Anisotropic Rabi model with a Kerr term: bounds on ⟨a†a⟩

A doublet (σz = ±1, σ₊ = σ₋† = |↑⟩⟨↓|) couples to an untruncated oscillator a. In units of a's quantum,
H = a†a + σz + 0.2a†²a² + (aσ₊ + a†σ₋) + 1.5(a†σ₊ + aσ₋).
Enclose ⟨a†a⟩ in the lowest of the states that H connects to |0,↓⟩ (no quanta).

Bounds are rounded outwards (lower ones down, upper ones up), and pivots are rounded down. Widths come from the printed numbers.

aσ₊ annihilates |0,↓⟩, and a†σ₊ and a†σ₋ alternately generate |0,↓⟩, |1,↑⟩, |2,↓⟩, |3,↑⟩, |4,↓⟩, …. In this chain d(n) = ⟨n|H|n⟩ and β(n) = ⟨n−1|H|n⟩², counting sites from 0.
|2j,↓⟩: d(2j) = 2j − 1 + 0.2(2j)(2j−1) = 0.8j² + 1.6j − 1, β(2j) = 2j.
|2j+1,↑⟩: d(2j+1) = (2j+1) + 1 + 0.2(2j+1)(2j) = 0.8j² + 2.4j + 2, β(2j+1) = 2.25(2j+1).
Thus d = −1, 2, 1.4, 5.2, 5.4, 10, 11, 16.4, … and β = 0, 2.25, 2, 6.75, 4, 11.25, 6, 15.75, ….

The lowest state is a trial state for H + εa†a, whose lowest level therefore obeys E(ε) ≤ E(0) + ε⟨a†a⟩. So E(0) is needed from above, and E(±ε) from below. The state ψ = (200, −105, 70, −29, 9, −3) has Σψ² = 56856 and Σdψ² = −40000 + 22050 + 6860 + 4373.2 + 437.4 + 90 = −6189.4, and the links subtract 2(21000√2.25 + 7350√2 + 2030√6.75 + 261√4 + 27√11.25) ≥ 95562.2, so ⟨H⟩ ≤ (−6189.4 − 95562.2)/56856 ≤ −1.7896. Its own value of a†a, (11025 + 9800 + 2523 + 324 + 45)/56856 ≈ 0.417, is no bound.

For ε = 0.05, d(2j) = 0.8j² + 1.7j − 1 and d(2j+1) = 0.8j² + 2.5j + 2.05. For any weight q > 0, a link can lower the energy by at most qψ(n)² + (β/q)ψ(n−1)², by a completed square. So H ≥ diag R, with R(n) = d(n) − q(n) − β(n+1)/q(n+1) and q(0) = 0. The weights q(2j) = 1.25(2j) and q(2j+1) = 2(2j+1) give
R(2j) = 0.8j² + 1.7j − 1 − 1.25(2j) − 1.125 = 0.8j² − 0.8j − 2.125,
R(2j+1) = 0.8j² + 2.5j + 2.05 − 2(2j+1) − 0.8 = 0.8j² − 1.5j − 0.75.
Beyond site 5, R(n) ≥ R(7) = 1.95 ≥ x = −1.7699, so there the pivots of H − x, eliminated inwards by p(n) = d(n) − x − β(n+1)/p(n+1), are at least q(n). From q(6) = 7.5, rounding down:
p(5): 12.0199 − 6/7.5 → 11.2199
p(4): 7.3699 − 11.25/11.2199 → 6.3672
p(3): 7.1199 − 4/6.3672 → 6.4916
p(2): 3.2699 − 6.75/6.4916 → 2.23
p(1): 3.8199 − 2/2.23 → 2.923
p(0): 0.7699 − 2.25/2.923 → 0.0001
All are positive, so E(0.05) ≥ −1.7699.

For ε = −0.05, d(2j) = 0.8j² + 1.5j − 1 and d(2j+1) = 0.8j² + 2.3j + 1.95. The same q gives R(2j) = 0.8j² − j − 2.125 and R(2j+1) = 0.8j² − 1.7j − 0.85. Beyond site 5, R(n) ≥ R(7) = 1.25 ≥ x = −1.8118, and from q(6) = 7.5:
p(5): 11.5618 − 6/7.5 → 10.7618
p(4): 7.0118 − 11.25/10.7618 → 5.9664
p(3): 6.8618 − 4/5.9664 → 6.1913
p(2): 3.1118 − 6.75/6.1913 → 2.0215
p(1): 3.7618 − 2/2.0215 → 2.7724
p(0): 0.8118 − 2.25/2.7724 → 0.0002
So E(−0.05) ≥ −1.8118.

Hence ⟨a†a⟩ ≥ (−1.7699 + 1.7896)/0.05 = 0.394 and ⟨a†a⟩ ≤ (−1.7896 + 1.8118)/0.05 = 0.444. With more digits in the energies, and ⟨a†a⟩ ≈ 0.417 as the scale:
last site kept | ε | lower | upper | width/⟨a†a⟩
2 | ±0.1 | −0.31 | 1.72 | 4.9
2 | ±0.01 | −6.4 | 7.1 | 32
2 | ±0.001 | −67 | 68 | 324
5 | ±0.1 | 0.384 | 0.459 | 0.18
5 | ±0.01 | 0.403 | 0.432 | 0.070
5 | ±0.001 | 0.31 | 0.53 | 0.53
9 | ±0.1 | 0.384 | 0.457 | 0.18
9 | ±0.01 | 0.4138 | 0.4211 | 0.018
9 | ±0.001 | 0.41706 | 0.41779 | 0.0018

The curvature −E″(0) ≈ 0.71 adds about 0.71|ε| to the width at small ε, while errors in the energies are divided by |ε|. From the row with last site 9 and ε = ±0.001, 0.41706 ≤ ⟨a†a⟩ ≤ 0.41779.